Casimir inequalities for a spin-(½, 2, 5/2, ½) Heisenberg strip with four sites, two triangles and one square per cell

Each cell n ∈ ℤ has spins aₙ, bₙ, cₙ and dₙ of lengths ½, 2, 5/2 and ½ (ħ = 1), and

H = Σₙ [aₙ·bₙ + aₙ·cₙ + cₙ·aₙ₊₁ + 2 (aₙ·dₙ + dₙ·aₙ₊₁) + bₙ·cₙ + cₙ·bₙ₊₁].

Bound the ground-state energy per cell, e, in exact rationals by adding angular momenta.

Bounds and percentage ranges are rounded outwards (lower ends down, upper ends up), but a fraction's decimal after ≈ is rounded to the nearest. The gap and percentages come from the printed bounds.

Averaged over n, let x = ⟨aₙ·bₙ⟩, y = ⟨aₙ·cₙ + cₙ·aₙ₊₁⟩/2, z = ⟨aₙ·dₙ + dₙ·aₙ₊₁⟩/2 and u = ⟨bₙ·cₙ + cₙ·bₙ₊₁⟩/2, so that e = x + 2y + 4z + 2u. A block here is two groups of spins, with one coupling inside each and one between them. The pairs in a group of total length A add up to [A(A + 1) − Σs(s + 1)]/2, and groups of lengths A ≥ B have a scalar product in [−B(A + 1), AB]. A block's lowest level, averaged over its images under the lattice's symmetries, is a linear inequality on the means, and a linear program combines these.

Single bonds give x ≥ −3/2, y ≥ −7/4, z ≥ −3/4 and u ≥ −7, so e ≥ −3/2 − 7/2 − 3 − 14 = −22.

Blocks of three spins:
- With b₁ + c₁ of length ½, 3/2, 5/2, 7/2 or 9/2, 3 a₁·(b₁ + c₁) + b₁·c₁ is at least −37/4, −37/4, −33/4, −25/4 or −13/4, so 3x + 3y + u ≥ −37/4 (the last optimum had −67/4).
- a₂·(c₁ + d₁) ≥ −½×(3 + 1), so y + z ≥ −2 (was −5/2).
- d₁·(a₁ + a₂) ≥ −½×(1 + 1), so z ≥ −1/2 (was −3/4).
- b₂·(c₁ + c₂) ≥ −2×(5 + 1), so u ≥ −6 (was −7).
Then e = (1/3)(3x + 3y + u) + (y + z) + 3z + (5/3)u ≥ −37/12 − 2 − 3/2 − 10 = −199/12 ≈ −16.5833. An optimal point is x = 5/12, y = −3/2, z = −1/2, u = −6.

Blocks of four spins:
- With a₂ + b₂ of length 3/2 or 5/2, 5 (c₁ + c₂)·(a₂ + b₂) + 12 a₂·b₂ is at least −45 − 18 = −63 or −75 + 12 = −63, so 6x + 5y + 5u ≥ −63/2 (was −35).
- a₂·(d₁ + c₂ + d₂) ≥ −½×(7/2 + 1), so y + 2z ≥ −9/4 (was −5/2).
Then e = (1/6)(6x + 5y + 5u) + (7/6)(y + 2z) + (5/3)z + (7/6)u ≥ −21/4 − 21/8 − 5/6 − 7 = −377/24 ≈ −15.7083. An optimal point is x = 19/24, y = −5/4, z = −1/2, u = −6. Such blocks of five or six gain nothing in x, y, z and u alone.

Bring in the uncoupled p = ⟨cₙ·cₙ₊₁⟩, which must cancel in the end:
- With c₁ + a₂ + c₂ of length ½, 3/2, 5/2, 7/2, 9/2 or 11/2, 11 b₂·(c₁ + a₂ + c₂) + 4 (c₁·a₂ + c₁·c₂ + a₂·c₂) is at least −103/2, −157/2, −96, −104, −108 or −108, so 11x + 8y + 22u + 4p ≥ −108.
- c₁·c₂ ≤ 5/2×5/2, so p ≤ 25/4.
Then e = (1/11)(11x + 8y + 22u + 4p) + (14/11)(y + 2z) + (16/11)z − (4/11)p ≥ −108/11 − 63/22 − 8/11 − 25/11 = −345/22 ≈ −15.6818. An optimal point is x = 17/22, y = −5/4, z = −1/2, u = −263/44, p = 25/4.

All two-group blocks of up to six among seven consecutive spins (ordered a₁, b₁, c₁, d₁, a₂, …), with 16 unknowns, give e ≥ −31/2 = −15.5 from 6 inequalities, a separate certificate that is not printed. The uncoupled p was picked with hindsight, by trying subsets of the means in this program's certificate.

From above, take products of blocks in which two groups at full length are coupled to their least total spin. The projection theorem gives the moments, and a bond between blocks has their product. Periods of 1 and 2 cells were searched.
- Single spins, repeated every cell: point a₁, b₁ up and c₁, d₁ down. Then x = 1, y = −5/4, z = −1/4 and u = −5, so e ≤ −25/2 = −12.5.
- Pairs: nothing lower was found.
- Up to four spins, repeated every two cells: couple c₁ + c₂ (spin 5) with b₂ to total spin 3, pointing down, so that, for example, ⟨c₁·b₂⟩ = −6, ⟨cᶻ₁⟩ = −9/4 and ⟨bᶻ₂⟩ = 3/2; point a₁, b₁, a₂ up and d₁, d₂ down. Then x = (1 + 3/4)/2 = 7/8, y = −9/8, z = −1/4 and u = (−2×9/2 − 2×6)/4 = −21/4, so e ≤ −103/8 = −12.875.

Numerically, locally translation-invariant density matrices on 7 spins certify e ≥ −15.091 (4 s for the best cluster tried), and a matrix-product state of bond dimension 32 certifies e ≤ −14.627 (2 s). The gap between the rational bounds −31/2 (from all two-group blocks) and −103/8 is 2.63, about 18% of |e| ≈ 14.627. By the numerical bounds, the rational lower bound's own error is 15 to 34% of that gap.

The matrix-product state has x = 0.874, y = −1.223, z = −0.375, u = −5.778 and p = 5.675 (uncertified). Its excess over −345/22, which includes its own error, is the sum of each inequality's slack times its multiplier:

inequality | slack | multiplier | product
11x + 8y + 22u + 4p ≥ −108 | 3.414 | 1/11 | 0.310
y + 2z ≥ −9/4 | 0.277 | 14/11 | 0.353
z ≥ −1/2 | 0.125 | 16/11 | 0.182
p ≤ 25/4 | 0.575 | 4/11 | 0.209

These products, from the rounded means, add up to 1.054.

With coupling J on the x, y and u bonds, e = Jx + 2Jy + 4z + 2Ju. Keep to coupled pairs. Other blocks then matter too:
- a₂·(c₁ + d₁ + c₂ + d₂) ≥ −½×(6 + 1), so y + z ≥ −7/4.
- a₂·(c₁ + c₂) ≥ −½×(5 + 1), so y ≥ −3/2.

J | optimal x, y, z, u | e ≥
0 to 24/7 | 19/24, −5/4, −1/2, −6 | −2 − (329/24)J
24/7 to 8 | 1, −3/2, −1/4, −6 | −1 − 14J